A screened interlayer exciton in a magnetic field

For layers 0.25 apart with screening length r₀ = 10, the attraction is modelled as v = ∫₀^∞ e^(−t) dt/√(r² + 0.0625 + 100t²). In excitonic units the relative motion in the continuum plane has H = −½∇² + V, with V = −v + 0.00125r² for equal masses and zero pseudomomentum in a field B = 0.1. Enclose E, the second level with angular momentum m = 2.

Bounds are rounded outwards (lower ones down, upper ones up), and coefficients so as to lower each tangent and raise the parabola. Gaps and percentages come from the printed numbers.

On radial functions, with measure r dr, H = −½(d²/dr² + (1/r)d/dr) + 2/r² + V. Near 0, v ≈ 0.3829, and far out v ≈ 1/r − (3201/32)/r³. Since V ≥ −1/r, the Coulomb level with one node, n = 7/2, gives E ≥ −1²/(2·3.5²) = −2/49. V is convex in 1/r, so it lies above its tangent at r = 7.8, 0.1983 − 1.653/r. Hence E ≥ 0.1983 − 1.653²/(2·3.5²) ≥ 0.0867. V is concave in r², so it lies below the parabola −0.1057 + 0.001556r² that touches at r = 9.5. Its frequency is ω = √0.003112, so E ≤ −0.1057 + 5ω ≤ 0.1733.

Some values, each from the unrounded v:
r | r·v | V | tangent | parabola
0.3 | 0.102 | −0.340 | −5.31 | −0.106
0.9 | 0.232 | −0.256 | −1.64 | −0.104
2 | 0.378 | −0.184 | −0.628 | −0.0995
4 | 0.537 | −0.114 | −0.215 | −0.0808
7 | 0.673 | −0.0349 | −0.0378 | −0.0295
9 | 0.731 | 0.0200 | 0.0146 | 0.0203
10 | 0.754 | 0.0496 | 0.0330 | 0.0499
20 | 0.881 | 0.456 | 0.116 | 0.517
40 | 0.955 | 1.98 | 0.157 | 2.38

Temple's E ≥ ⟨H⟩ − variance/(ρ − ⟨H⟩) needs a floor ρ under all but two levels of m = 2. The tangent at r = 9, with n = 9/2, gives 0.2788 − 2.331²/(2·4.5²) ≥ 0.1446, which is below E. Counting nodes in a staircase below V gives ρ = 0.262.

Lehmann's and Ritz's bounds from r² (1 + αr)exp(−αr), with a geometric sequence of α chosen afresh in each row. The moments (uncertified) are Ritz's, and the variance is that of the mixture with the highest Temple bound. Gaps are relative to the last ⟨v⟩.
functions | first α | ratio | ⟨r⟩ | ⟨v⟩ | variance | lower | upper | gap/⟨v⟩ | seconds, given the α
2 | 0.46 | 1.3 | 9.96 | 0.0883 | 0.0059 | 0.108 | 0.185 | 0.84 | 0.01
3 | 0.54 | 1.3 | 9.17 | 0.0910 | 0.0022 | 0.145 | 0.169 | 0.26 | 0.01
4 | 0.6 | 1.2 | 9.15 | 0.0906 | 0.0011 | 0.154 | 0.166 | 0.13 | 0.01
6 | 0.5 | 1.2 | 8.83 | 0.0916 | 2.8e-4 | 0.1587 | 0.1608 | 0.023 | 0.02
9 | 0.6 | 1.2 | 8.75 | 0.0919 | 5.7e-5 | 0.15981 | 0.16013 | 0.0035 | 0.02
13 | 0.4 | 1.2 | 8.76 | 0.0918 | 5.6e-6 | 0.160050 | 0.160081 | 3.4e-4 | 0.02
18 | 0.4 | 1.2 | 8.76 | 0.0918 | 1.7e-6 | 0.160068 | 0.160080 | 1.3e-4 | 0.03

So 0.160068 ≤ E ≤ 0.160080. Half of the variance comes from r < 15 with two functions, and from r < 16 with 18. Relative to ⟨v⟩, the earlier lower bounds fall short of the best upper one by 219% (Coulomb) and 80% (tangent).

Varying r₀:
r₀ | tangent | parabola | lower | upper
3.5 | 0.0596 | 0.1541 | 0.128532 | 0.128546
7 | 0.0763 | 0.1655 | 0.148511 | 0.148533
10 | 0.0867 | 0.1733 | 0.160068 | 0.160080
14 | 0.0973 | 0.1813 | 0.171151 | 0.171192
28 | 0.1178 | 0.1987 | 0.192973 | 0.193014